Bounds on ground-state correlations in the Hubbard model with exchange on the chain at n = 1

Spin-½ electrons move on an infinite one-dimensional lattice. The bonds are j–(j+1). Each site has two bonds.

  H = Σ_bonds [−t T_ij + J S_i·S_j] + Σ_sites (U/2) q_i²,

with T_ij = Σ_σ (c†_iσ c_jσ + h.c.), q_i = n_i − 1 and S_i the spin at i. Here t = 1, J = −1 and U = 8. There is n = 1 electron per site, and e is the ground-state energy per site. What can be proved about ⟨q_0²⟩ and ⟨S_0·S_1⟩ and about other local means, in any ground state averaged over the translations and point symmetries of H?

Bounds and proved ranges are rounded outwards (lower ends down, upper ends up), and a tiny safety margin can shift even round values. Percentages come from the printed numbers.

Averaging also over spin rotations and the particle–hole symmetry changes none of the means bounded here. The state's expectation values (moments) have the given density, and obey four more kinds of constraint. Minimizing and maximizing a mean over all symmetric moments that do so is a semidefinite program, whose dual certifies the range.

Positivity: ⟨O†O⟩ ≥ 0 for every O on one bond, and for all linear combinations of the following. Operators are taken from windows: those of radius 0 to 7, counted in bonds, around the sites 0 1 2 3 4 hold 5, 7, 9, 11, 13, 15, 17 and 19 sites. The largest supplies c_i; b_i. That of radius 6 supplies S_i; {n_i, n_i²}; c_i c_i; c†_i c_j; c_i c_j; q_i c_j; S_i c_j; c†_i c_j c_j; S_i S_j. Here a pair i, j is a bond; b_iσ = (2n_i,−σ − 1)c_iσ. Adjoints and all spin components are included. Positivity is also imposed for all O on the sites 0 1 2 3. These involve 743 moments and give e ≥ −0.250001.

Energy: a ground state lies below every trial state. Uncorrelated sites, filled at random so as to minimize just the on-site terms, have energy 0. A Hartree–Fock state (local spins up to 0.50, a net spin of 0.50 per site) gives e ≤ −0.249999. A matrix-product state of bond dimension 1 gives e ≤ −0.249999, with Sᶻ = 1/2 per cell. So the moments' energy is held below −0.249999.

Stationarity: ⟨[H, O]⟩ = 0 for every number-conserving O. A search among O of low degree gave four independent equations with no new moments.

Stability: the state is a ground state of H − μN for some chemical potential μ, so ⟨O†[H − μN, O]⟩ ≥ 0. This is imposed for linear combinations of one-site operators from the window of radius 6. Particle–hole symmetry allows μ = 0, so they may add or remove particles. For Hermitian O it is the sum rule ⟨[O, [H, O]]⟩ ≥ 0:
  O = q_0 gives 2⟨T_01⟩ ≥ 0;
  O = Sᶻ_0 gives 0.5⟨T_01⟩ + (4/3)⟨S_0·S_1⟩ ≥ 0.

The table has the proved ranges as constraints are added, and then as some are weakened again.
constraints | ⟨q_0²⟩ | ⟨S_0·S_1⟩ | seconds
single bonds and energy | 0.0000 to 0.0001 | 0.2499 to 0.2500 | <0.1
positivity and energy | 0.0000 to 0.0001 | 0.2499 to 0.2500 | 4
+ stationarity | 0.0000 to 0.0001 | 0.2499 to 0.2500 | 4
+ stability | 0.0000 to 0.0001 | 0.2499 to 0.2500 | 5
no energy ceiling | 0.0000 to 0.1500 | −0.2954 to 0.2500 | 5
no energy ceiling and no stability | 0.0000 to 1.0000 | −0.4030 to 0.2500 | 4

With all constraints, and P_ij = c†_i↑ c†_i↓ c_j↓ c_j↑ + h.c., the proved ranges are these, beside uncertified values.
mean | bonds apart | proved range | best trial state | mean field
⟨q_0²⟩ | 0 | 0.0000 to 0.0001 | 0.0000 | 0.0000
⟨T_01⟩ | 1 | −0.0001 to 0.0001 | 0.0000 | 0.0000
⟨T_03⟩ | 3 | −0.0001 to 0.0001 | 0.0000 | 0.0000
⟨S_0·S_1⟩ | 1 | 0.2499 to 0.2500 | 0.2500 | 0.2500
⟨S_0·S_2⟩ | 2 | 0.2499 to 0.2500 | 0.2500 | 0.2500
⟨S_0·S_3⟩ | 3 | 0.2499 to 0.2500 | 0.2500 | 0.2500
⟨S_0·S_4⟩ | 4 | 0.2475 to 0.2500 | 0.2500 | 0.2500
⟨q_0 q_1⟩ | 1 | −0.0001 to 0.0001 | 0.0000 | 0.0000
⟨q_0 q_2⟩ | 2 | −0.0001 to 0.0001 | 0.0000 | 0.0000
⟨q_0 q_3⟩ | 3 | −0.0001 to 0.0001 | 0.0000 | 0.0000
⟨q_0 q_4⟩ | 4 | −0.0001 to 0.0001 | 0.0000 | 0.0000
⟨P_01⟩ | 1 | −0.0001 to 0.0001 | 0.0000 | 0.0000
⟨P_02⟩ | 2 | −0.0001 to 0.0001 | 0.0000 | 0.0000
⟨P_03⟩ | 3 | −0.0001 to 0.0001 | 0.0000 | 0.0000

The sign of the spin correlation is ferromagnetic for ⟨S_0·S_1⟩, ⟨S_0·S_2⟩, ⟨S_0·S_3⟩ and ⟨S_0·S_4⟩. The ranges exclude none of the mean-field values. The energy itself is known to 0.00080% of the 0.249999 gained over the uncorrelated sites: −0.250001 ≤ e ≤ −0.249999.